Handy–Bessis bounds for a superconducting island with Josephson energy −5 cos φ − 6 cos 3φ − 5 cos 4φ

A superconducting island has H = 4n² + V in units of its charging energy e²/2C, with V = −5 cos φ − 6 cos 3φ − 5 cos 4φ. The phase φ has period 2π, and n = −i d/dφ counts Cooper pairs, with no cut-off. Bound the lowest level, E₀.

Bounds, including derived ones, are rounded outwards (lower ones down, upper ones up). Widths come from the printed numbers.

The lowest state has no node, so cₜ = ∫ψ cos tφ dφ are the moments of a positive measure. For a test function h, (H − E)h = R with
  R = −4h″ + (−5 cos φ − 6 cos 3φ − 5 cos 4φ − E)h.
At E = E₀, ∫Rψ dφ = 0. Taking h = cos tφ gives
  −2.5cₜ₊₄ − 3cₜ₊₃ − 2.5cₜ₊₁ + [4t² − E]cₜ − 2.5cₜ₋₁ − 3cₜ₋₃ − 2.5cₜ₋₄ = 0
With c₀ = 1, in terms of E, c₁, c₂ and c₃,
  c₄ = −0.2E − c₁ − 1.2c₃
  c₅ = −1 + 0.24E + 2.8c₁ − 0.4Ec₁ − 2.2c₂ + 0.44c₃
  c₆ = 1.2 − 0.288E − 5.56c₁ + 0.48Ec₁ + 8.04c₂ − 0.4Ec₂ − 1.528c₃
  c₇ = (−1650 + 341E + 4170c₁ − 360Ec₁ − 6655c₂ + 300Ec₂ + 10896c₃ − 250Ec₃)/625
  c₈ = (9900 − 18796E + 250E² − 117520c₁ + 4660Ec₁ + 46805c₂ − 1800Ec₂ − 165876c₃ + 3000Ec₃)/3125

Their Toeplitz matrix must be positive. Where that fails, some h has R > 0, which the integral above forbids at E₀. At E = −4.7,
  h = 90 + 70 cos φ + 24 cos 2φ + 20 cos 3φ + 10 cos 4φ + 3 cos 5φ + cos 6φ
  h″ = −70 cos φ − 96 cos 2φ − 180 cos 3φ − 160 cos 4φ − 75 cos 5φ − 36 cos 6φ
  R = 163 − 60.5 cos φ − 9.7 cos 2φ + 11 cos 3φ − 30.5 cos 4φ + 39.6 cos 5φ + 21.2 cos 6φ − 82.5 cos 7φ − 34 cos 8φ − 10.5 cos 9φ − 2.5 cos 10φ
R is positive, with minimum 4.6 at φ = 0. As h > 0 too, the local energy E + R/h exceeds E, and E₀ > −4.7 (Barta).
At E = −2.7,
  h = −60 − 90 cos φ − 30 cos 2φ − 18 cos 3φ − 10 cos 4φ − 3 cos 5φ − cos 6φ
  h″ = 90 cos φ + 120 cos 2φ + 162 cos 3φ + 160 cos 4φ + 75 cos 5φ + 36 cos 6φ
  R = 142 − 55.5 cos φ + 65.5 cos 2φ − 8.6 cos 3φ − 44.5 cos 4φ + 34.4 cos 5φ − 10.2 cos 6φ + 77.5 cos 7φ + 34 cos 8φ + 10.5 cos 9φ + 2.5 cos 10φ
R is positive, with minimum 5.7 at φ ≈ ±1.31. Here h changes sign at φ ≈ ±2.39. Kept only where h < 0, so that hR < 0, the test function is a trial state of energy below E, so E₀ < −2.7.
At E = −3.6,
  h = −546 − 600 cos φ − 220 cos 2φ − 140 cos 3φ − 73 cos 4φ − 23 cos 5φ − 7 cos 6φ − 3 cos 7φ − cos 8φ
  h″ = 600 cos φ + 880 cos 2φ + 1260 cos 3φ + 1168 cos 4φ + 575 cos 5φ + 252 cos 6φ + 147 cos 7φ + 64 cos 8φ
  R = 136.9 + 6.5 cos φ − 25.5 cos 2φ − 7 cos 3φ + 14.2 cos 4φ − 19.8 cos 5φ + 1.8 cos 6φ − 9.8 cos 7φ − 0.6 cos 8φ + 81 cos 9φ + 26.5 cos 10φ + 10.5 cos 11φ + 2.5 cos 12φ
R is positive, with minimum 13 at φ ≈ ±0.318. Here h < 0, so the local energy E + R/h is below E, and E₀ < −3.6.
The table has the best bounds found as more moments are used, each with an exactly checked h. Diagonalization guides the search for E. The interval's width is relative to the first excitation energy, E₁ − E₀ ≈ 7.33.

moments up to | largest parity block | E₀ | width | seconds
harmonic 4 | 3 | [−16.1, 7.0] | 3.2 | 0.03
harmonic 6 | 4 | [−12.4, 6.9] | 2.6 | 0.03
harmonic 8 | 5 | [−6.1, 0.2] | 0.86 | 0.04
harmonic 10 | 6 | [−4.5, −2.9] | 0.22 | 0.05
harmonic 12 | 7 | [−3.84, −3.65] | 0.026 | 0.06
harmonic 14 | 8 | [−3.757, −3.733] | 0.0033 | 0.07
harmonic 16 | 9 | [−3.7461, −3.7443] | 2.5×10⁻⁴ | 0.09
harmonic 20 | 11 | [−3.7452130, −3.7452048] | 1.1×10⁻⁶ | 0.1
harmonic 24 | 13 | [−3.74520894, −3.74520891] | 4.1×10⁻⁹ | 0.2

Perturbation theory about the free island multiplies its lowest state by 1 + h₁ + h₂ + …, with
  h₁ = (240 cos φ + 32 cos 3φ + 15 cos 4φ)/192
Its partial sums, of the terms as rounded, compare with the best bounds on E₀ as follows.

order | energy term | sum | (sum − nearer bound)/(E₁ − E₀)
0 and 1 | 0 | 0 | 0.51
2 | −489/128 ≈ −3.8203 | −3.8203 | −0.010
3 | −325/384 ≈ −0.8464 | −4.6667 | −0.13
4 | ≈ 0.9889 | −3.6778 | 0.0092
5 | ≈ 0.6028 | −3.0750 | 0.091
6 | ≈ −0.7354 | −3.8104 | −0.0089

Let E* be the lowest level for V = −5 cos φ − 6 cos 3φ − 2.5 cos 4φ. With test functions h,
  R = −4h″ + (−5 cos φ − 6 cos 3φ − 2.5 cos 4φ − E)h
  −1.25cₜ₊₄ − 3cₜ₊₃ − 2.5cₜ₊₁ + [4t² − E]cₜ − 2.5cₜ₋₁ − 3cₜ₋₃ − 1.25cₜ₋₄ = 0
  c₄ = −0.4E − 2c₁ − 2.4c₃
  c₅ = −2 + 0.96E + 8c₁ − 0.8Ec₁ − 4.4c₂ + 4.76c₃
  c₆ = 4.8 − 2.304E − 23.6c₁ + 1.92Ec₁ + 22.36c₂ − 0.8Ec₂ − 13.424c₃
At E = −3.8,
  h = 110.5 + 90 cos φ + 33 cos 2φ + 20 cos 3φ + 10 cos 4φ + 2 cos 5φ + cos 6φ
  h″ = −90 cos φ − 132 cos 2φ − 180 cos 3φ − 160 cos 4φ − 50 cos 5φ − 36 cos 6φ
  R = 122.4 − 89.5 cos φ + 59.9 cos 2φ − 90 cos 3φ + 76.75 cos 4φ − 31.4 cos 5φ + 41.55 cos 6φ − 57.5 cos 7φ − 18.5 cos 8φ − 5.5 cos 9φ − 1.25 cos 10φ
R is positive, with minimum 5.0 at φ ≈ ±0.776. Also h > 0, so E* > −3.8.
At E = −2.8,
  h = −98 − 120 cos φ − 40 cos 2φ − 23 cos 3φ − 10 cos 4φ − 3 cos 5φ − cos 6φ
  h″ = 120 cos φ + 160 cos 2φ + 207 cos 3φ + 160 cos 4φ + 75 cos 5φ + 36 cos 6φ
  R = 107.1 − 43.5 cos φ + 25.75 cos 2φ − 26.4 cos 3φ + 2 cos 4φ − 10.9 cos 5φ − 20.3 cos 6φ + 61.25 cos 7φ + 21.5 cos 8φ + 6.75 cos 9φ + 1.25 cos 10φ
R is positive, with minimum 8.0 at φ ≈ ±0.381. Here h < 0, so the local energy E + R/h is below E, and E* < −2.8.
Moments up to harmonic 24 put E* in [−3.31104231, −3.31104230], and E* − E₀ in [0.43416660, 0.43416664].